Energy bounds for the spin-½ Heisenberg chain with copper-mean bonds

An infinite chain has spins Sₙ of length ½ (ħ = 1). A bond of type A adds 0.25 Sₙ·Sₙ₊₁ to H, and one of type B adds Sₙ·Sₙ₊₁. The letters are those of the infinite word that A → ABB, B → A generates. Bound the ground-state energy per site, e.

Bounds are rounded outwards (lower ones down, upper ones up). Gaps come from the printed bounds.

The word begins ABBAAABBABBABBAAABBAAABB. The letter counts transform by [[1, 1], [2, 0]], with leading eigenvalue 2, so A and B have frequencies 1/2 and 1/2. Counting longer words in the substituted ones gives theirs likewise. Share each term equally among the windows of three spins that hold it. H is the sum of the windows' operators, so e is at least the mean of their lowest levels.

bonds | frequency | operator | lowest level
AA | 1/4 | 0.125 S₁·S₂ + 0.125 S₂·S₃ | −0.125
AB | 1/4 | 0.125 S₁·S₂ + 0.5 S₂·S₃ | −(5 + 2√13)/32 ≈ −0.3816
BA | 1/4 | 0.5 S₁·S₂ + 0.125 S₂·S₃ | −(5 + 2√13)/32 ≈ −0.3816
BB | 1/4 | 0.5 S₁·S₂ + 0.5 S₂·S₃ | −0.5

So e ≥ −0.3471.

On four spins equal shares give −0.3478. Shares may depend on the word, if they still add up along the chain. These optimized and rounded ones do better:

bonds | frequency | operator | lowest level
AAA | 1/8 | 0.1 S₁·S₂ + 0.1 S₂·S₃ + 0.05 S₃·S₄ | −(5 + 2√7)/80 ≈ −0.1286
AAB | 1/8 | 0.1 S₁·S₂ + 0.2 S₂·S₃ + 0.1 S₃·S₄ | −0.2
ABB | 1/4 | 0.5 S₂·S₃ + 0.4 S₃·S₄ | −(9 + 2√21)/40 ≈ −0.4541
BAA | 1/8 | 0.1 S₁·S₂ + 0.1 S₂·S₃ + 0.05 S₃·S₄ | −(5 + 2√7)/80 ≈ −0.1286
BAB | 1/8 | 0.1 S₁·S₂ + 0.2 S₂·S₃ + 0.1 S₃·S₄ | −0.2
BBA | 1/4 | 0.4 S₁·S₂ + 0.5 S₂·S₃ + 0.05 S₃·S₄ | −(19 + 2√91)/80 ≈ −0.4760

So e ≥ −0.3147.

On five spins equal shares give −0.3235. These optimized and rounded ones do better:

bonds | frequency | operator | lowest level
AAAB | 1/8 | 0 | 0
AABB | 1/8 | 0.12 S₁·S₂ + 0.22 S₂·S₃ + 0.48 S₃·S₄ + 0.36 S₄·S₅ | −0.56054
ABBA | 1/4 | 0.02 S₁·S₂ + 0.16 S₂·S₃ + 0.16 S₃·S₄ + 0.03 S₄·S₅ | −0.17833
BAAA | 1/8 | 0.01 S₄·S₅ | −0.0075
BABB | 1/8 | 0.06 S₁·S₂ + 0.1 S₂·S₃ + 0.42 S₃·S₄ + 0.36 S₄·S₅ | −0.45503
BBAA | 1/8 | 0.36 S₁·S₂ + 0.48 S₂·S₃ + 0.22 S₃·S₄ + 0.13 S₄·S₅ | −0.56530
BBAB | 1/8 | 0.36 S₁·S₂ + 0.42 S₂·S₃ + 0.1 S₃·S₄ + 0.06 S₄·S₅ | −0.45503

So e ≥ −0.3001.

From above, cut the chain into blocks in symmetrized ground states, so that cut bonds average to zero. For example, open blocks have ground energies −0.188 for A, −0.750 for B, −0.404 for AAA, −0.948 for AAB, −1.135 for ABB and −1.506 for BAB. Optimized cuts give e ≤ −0.234 for blocks of up to 2 spins, −0.281 for 4, −0.285 for 6, −0.2883 for 8, −0.2886 for 10, −0.2887 for 12 and −0.2896 for 14. With up to six, the main blocks are BBABB (38% of the spins), ABBAA (19%) and AABBA (14%). After 10 substitutions A and B become blocks of 1365 and 683 spins that tile the chain with the frequencies of A and B. On them, matrix-product states of bond dimension 16 have energies of at most −398.16 and −199.29, so the mean energy over the mean length gives e ≤ −0.2917.

In the optimized lower bounds below, each window may pass to the next any operator on their common spins, which can beat the shares printed above. A gap is the distance to −0.2917, as a fraction of |e| ≈ 0.2917.

spins | words | equal shares | gap | optimized | gap | time
3 | 4 | −0.3471 | 19% | −0.3471 | 19% | 0.1 s
4 | 6 | −0.3478 | 19% | −0.313 | 7.3% | 0.2 s
5 | 7 | −0.3235 | 11% | −0.2994 | 2.6% | 0.4 s
6 | 8 | −0.325 | 11% | −0.2994 | 2.6% | 0.6 s
7 | 10 | −0.3142 | 7.7% | −0.2959 | 1.4% | 1 s
8 | 12 | −0.316 | 8.3% | −0.2957 | 1.4% | 7 s

Hence −0.2957 ≤ e ≤ −0.2917. The lower bound comes from the optimized windows of eight spins in this table, by a separate certificate that is not printed.